Density-matrix bounds for silyldiazene (H₃SiNNH) as the N1–N2 bond stretches, (8e, 7o)

The model geometry is Cs, with these bond lengths in Å: N1–N2 1.24; Si–N2 1.81; N1–H1 1.04; Si–H2, Si–H4 1.49; Si–H3 1.49. Angles: N1–N2–Si 117°, H3–Si–N2 114°, H2–Si–N2 106°, H1–N1–N2 108°. Dihedrals: H2–Si–N2–N1 −122°, N1–N2–Si–H3 0°, H1–N1–N2–Si 180°. From there N1–N2 is set to r = 1.1, 1.24, 1.5, 1.8, 2.1, 2.5 and 3.1 Å, the pieces moving rigidly. At each point H is the Coulomb Hamiltonian of 8 electrons in the 7 natural orbitals of a ¹A′ CASSCF/cc-pVDZ solution, with 12 inner orbitals (10 a′, 2 a″) kept full. This finite model is defined by its integrals in double precision, and its lower bounds say nothing about the continuum.

Orbitals at 1.24 Å (Cs labels; main atomic weights):
1 (a′): mixed; N1 2s 43%, N1 2p 18%, N2 2s 18%
2 (a′): σ(Si–H3); H3 1s 54%, Si 3p 32%
3 (a′): σ(N1–N2); N1 2p 47%, N2 2p 44%
4 (a″): π(N1–N2); N1 2p 49%, N2 2p 49%
5 (a″): π*(N1–N2); N1 2p 50%, N2 2p 49%
6 (a′): σ*(N1–N2); N1 2p 35%, N2 2p 33%, N2 2s 15%
7 (a′): σ*(Si–H3); H3 1s 41%, Si 3p 28%

E(r) is H's lowest singlet eigenvalue, in millihartree (mEh) from −400.101 hartree. The correlation energy will mean its depth below the restricted Hartree–Fock solution of H that is reached from Φ, the closed-shell determinant of these orbitals with most weight in that state. How do the lower bounds hold up along this path, and do MP2 or coupled cluster fall below them?

Energy bounds are rounded outwards (lower ones down, upper ones up), and MP2, CCSD and CCSD(T) energies towards E. The bounds' gaps, and the percentages that follow, come from the printed numbers.

⟨H⟩ is linear in the one- and two-electron density matrices (the moments), so its minimum under conditions that every state obeys is a lower bound, here certified in interval arithmetic. The minimizing moments are called the optimum. With annihilators a, occupations n = a†a and their total N, ⟨B†B⟩ ≥ 0 for any linear combination B of monomials aa (D), a†a† (Q) or a†a (G). For aaa (T1) or a†aa (T2), the three-electron terms cancel in ⟨B†B + BB†⟩ ≥ 0. The moments are spin-invariant, and obey the sum rules ⟨X(N − 8)⟩ = ⟨XS_z⟩ = 0 for X = 1 or a†a.

Full CI gives the trial state Ψ (¹A′), which is numerically exact, so the gaps below are the lower bounds' own slack.
r | natural occupations | weight of Φ | correlation energy | E ≤
1.1 Å | 2.00 1.99 1.98 1.95 0.05 0.02 0.01 | 0.96 | 76.7 | −46.122
1.24 Å | 2.00 1.98 1.98 1.92 0.08 0.02 0.02 | 0.94 | 95.2 | −95.339
1.5 Å | 2.00 1.98 1.95 1.83 0.18 0.05 0.02 | 0.88 | 139 | −57.062
1.8 Å | 2.00 1.98 1.86 1.63 0.37 0.14 0.02 | 0.75 | 202 | 15.231
2.1 Å | 2.00 1.98 1.64 1.34 0.66 0.36 0.02 | 0.54 | 212 | 55.229
2.5 Å | 2.00 1.98 1.31 1.11 0.89 0.69 0.02 | 0.32 | 208 | 66.498
3.1 Å | 2.00 1.98 1.11 1.02 0.98 0.89 0.02 | 0.22 | 210 | 67.875

Lower bounds, with each gap as a share of the correlation energy:
r | DQ | DQG | DQG+T1 | DQG+T1+T2
1.1 Å | −184.5 (180%) | −48.46 (3.0%) | −46.856 (0.96%) | −46.145 (0.030%)
1.24 Å | −290.3 (205%) | −98.56 (3.4%) | −96.620 (1.3%) | −95.416 (0.081%)
1.5 Å | −401 (247%) | −63.77 (4.8%) | −60.21 (2.3%) | −57.629 (0.41%)
1.8 Å | −515 (262%) | 4.34 (5.4%) | 10.61 (2.3%) | 13.803 (0.71%)
2.1 Å | −611 (314%) | 49.06 (2.9%) | 52.45 (1.3%) | 54.290 (0.44%)
2.5 Å | −694 (366%) | 63.12 (1.6%) | 65.808 (0.33%) | 66.382 (0.056%)
3.1 Å | −775 (401%) | 66.996 (0.42%) | 67.664 (0.10%) | 67.863 (0.0057%)
mean seconds | 0.08 | 0.1 | 0.3 | 2.0

Next is the DQG optimum, uncertified. An eigenvalue is the least value of a condition's mean square over B with coefficients of norm 1 (– if above −10⁻⁵).
r | DQG gap | largest difference from Ψ's occupations | T1 eigenvalue | T2 eigenvalue | gap closed by T1
1.1 Å | 2.338 | 0.0044 | −0.0016 | −0.0023 | 69%
1.24 Å | 3.221 | 0.0081 | −0.0027 | −0.0037 | 60%
1.5 Å | 6.708 | 0.018 | −0.0073 | −0.012 | 53%
1.8 Å | 10.891 | 0.015 | −0.021 | −0.036 | 58%
2.1 Å | 6.169 | 0.026 | −0.029 | −0.047 | 55%
2.5 Å | 3.378 | 0.045 | −0.056 | −0.094 | 80%
3.1 Å | 0.879 | 0.026 | −0.052 | −0.088 | 76%

At 1.24 Å, Ψ has the leading weights |2222000⟩ 0.938, |2220200⟩ 0.033, |2211110⟩ 0.012 (digits are occupations of that point's natural orbitals, in order). The DQG optimum violates T1, for example on orbitals 2 [σ(Si–H3)], 3 [σ(N1–N2)] and 7 [σ*(Si–H3)]. For B = a₇↑a₃↑a₂↑ (braces are anticommutators), {B†, B} = n₂↑n₃↑n₇↑ + (1−n₂↑)(1−n₃↑)(1−n₇↑) = 1 − n₂↑ − n₃↑ − n₇↑ + n₂↑n₃↑ + n₂↑n₇↑ + n₃↑n₇↑ has the rounded mean 0.0000 in Ψ, but −0.0013 in that optimum. Alone, this inequality gives E ≥ −98.28, closing 8.7% of the gap.

That optimum also violates T2, for example on orbitals 2 [σ(Si–H3)], 5 [π*(N1–N2)] and 7 [σ*(Si–H3)]. For B = a†₅↓a₇↑a₂↑, {B†, B} = n₂↑(1−n₅↓)n₇↑ + (1−n₂↑)n₅↓(1−n₇↑) = n₅↓ − n₂↑n₅↓ + n₂↑n₇↑ − n₅↓n₇↑ has the mean 0.0002 in Ψ, but −0.0013 in that optimum. Alone, this inequality gives E ≥ −98.47, closing 2.8% of the gap.

At 1.8 Å, where the DQG gap is largest in mEh, Ψ has the leading weights |2222000⟩ 0.754, |2220200⟩ 0.145, |2211110⟩ 0.039. The DQG optimum violates T2, for example on orbitals 3 [σ(N1–N2)], 4 [π(N1–N2)], 5 [π*(N1–N2)] and 6 [σ*(N1–N2)]. Take B₁ = a†₃↓a₆↓a₄↑ and B₂ = a†₄↓a₅↓a₄↑.
rounded mean of | Ψ | DQG
{B₁†, B₁} = (1−n₃↓)n₄↑n₆↓ + n₃↓(1−n₄↑)(1−n₆↓) = n₃↓ − n₃↓n₄↑ − n₃↓n₆↓ + n₄↑n₆↓ | 0.179 | 0.191
{B₂†, B₂} = n₄↑(1−n₄↓)n₅↓ + (1−n₄↑)n₄↓(1−n₅↓) | 0.026 | 0.018
{B₁†, B₂} = −[n₄↑ + (1−n₄↑)]a†₄↓a†₆↓a₅↓a₃↓ = −a†₄↓a†₆↓a₅↓a₃↓ | −0.062 | −0.077
In the last column the cross term's size exceeds the Cauchy–Schwarz limit √(0.191×0.018) = 0.059. For B = B₁ + 2B₂, ⟨B†B + BB†⟩ = 0.191 + 4×0.018 − 4×0.077 = −0.045, against 0.035 in Ψ. Alone, this 2×2 block gives E ≥ 5.87, closing 14% of the gap.

That optimum also violates T1, for example on orbitals 3 [σ(N1–N2)], 4 [π(N1–N2)], 5 [π*(N1–N2)] and 6 [σ*(N1–N2)]. Take B₁ = a₆↑a₅↑a₃↓ and B₂ = a₅↓a₅↑a₄↑.
rounded mean of | Ψ | DQG
{B₁†, B₁} = n₃↓n₅↑n₆↑ + (1−n₃↓)(1−n₅↑)(1−n₆↑) = 1 − n₃↓ − n₅↑ − n₆↑ + n₃↓n₅↑ + n₃↓n₆↑ + n₅↑n₆↑ | 0.002 | 0.003
{B₂†, B₂} = n₄↑n₅↑n₅↓ + (1−n₄↑)(1−n₅↑)(1−n₅↓) | 0.002 | −0.002
{B₁†, B₂} = [n₅↑ + (1−n₅↑)]a†₃↓a†₆↑a₅↓a₄↑ = a†₃↓a†₆↑a₅↓a₄↑ | −0.001 | −0.009
The last column's −0.002 for B₂ is already impossible, and the cross term makes it worse. For B = B₁ + B₂, ⟨B†B + BB†⟩ = 0.003 − 0.002 − 2×0.009 = −0.017, against 0.002 in Ψ. Alone, this 2×2 block gives E ≥ 5.07, closing 6.7% of the gap.

At 3.1 Å, Ψ has the leading weights |2211110⟩ 0.240, |2222000⟩ 0.222, |2220200⟩ 0.206. The DQG optimum violates T1, for example on orbitals 3 [σ(N1–N2)], 4 [π(N1–N2)], 5 [π*(N1–N2)] and 6 [σ*(N1–N2)]. Take B₁ = a₅↓a₅↑a₃↑ and B₂ = a₆↓a₅↑a₄↑.
rounded mean of | Ψ | DQG
{B₁†, B₁} = n₃↑n₅↑n₅↓ + (1−n₃↑)(1−n₅↑)(1−n₅↓) = 1 − n₃↑ − n₅↑ − n₅↓ + n₃↑n₅↑ + n₃↑n₅↓ + n₅↑n₅↓ | 0.376 | 0.490
{B₂†, B₂} = n₄↑n₅↑n₆↓ + (1−n₄↑)(1−n₅↑)(1−n₆↓) | 0.162 | 0.032
{B₁†, B₂} = [n₅↑ + (1−n₅↑)]a†₃↑a†₅↓a₆↓a₄↑ = a†₃↑a†₅↓a₆↓a₄↑ | 0.246 | 0.188
In the last column the cross term's size exceeds the Cauchy–Schwarz limit √(0.490×0.032) = 0.125. For B = B₁ − 2B₂, ⟨B†B + BB†⟩ = 0.490 + 4×0.032 − 4×0.188 = −0.134, against 0.040 in Ψ. Alone, this 2×2 block, the better of two tried, gives E ≥ 67.111, closing 13% of the gap.

MP2, CCSD (iterated from the CISD amplitudes) and CCSD(T) are floating-point values for the same H, on the restricted Hartree–Fock solution that Φ relaxes to. A value below a lower bound is marked with the first rung that shows it. A – means that the method was not run, the reference being too poor, or did not converge. Unmarked values lie above E.
r | HOMO–LUMO gap (hartree) | MP2 | CCSD | CCSD(T)
1.1 Å | 0.85 | −29.0 | −45.92 | −45.980
1.24 Å | 0.73 | −75.3 | −94.92 | −94.97
1.5 Å | 0.53 | −34.8 | −55.09 | −55.20
1.8 Å | 0.39 | 59.1 | 23.0 | 15.63
2.1 Å | 0.41 | 242.3 | 66.1 | −11.9 < DQG
2.5 Å | 0.45 | 258.5 | – | –
3.1 Å | 0.48 | 260.6 | – | –
CCSD(T) is below this H's exact energy at 2.1 Å, by at least 54.290 − (−11.9) = 66.19 mEh (31% of the correlation energy).

One point's lower bound and another's upper bound enclose E(3.1 Å) − E(1.24 Å), which the trial energies put at 163.214.
conditions | at least | at most | width over that
DQG | 66.996 − (−95.339) = 162.335 | 67.875 − (−98.56) = 166.435 | 2.5%
DQG+T1 | 67.664 − (−95.339) = 163.003 | 67.875 − (−96.620) = 164.495 | 0.91%
DQG+T1+T2 | 67.863 − (−95.339) = 163.202 | 67.875 − (−95.416) = 163.291 | 0.055%
DQG proves that 1.24 Å is the lowest of these points in this orbital space, whereas DQ cannot rule out 1.1 Å, 1.5 Å, 1.8 Å, 2.1 Å, 2.5 Å or 3.1 Å.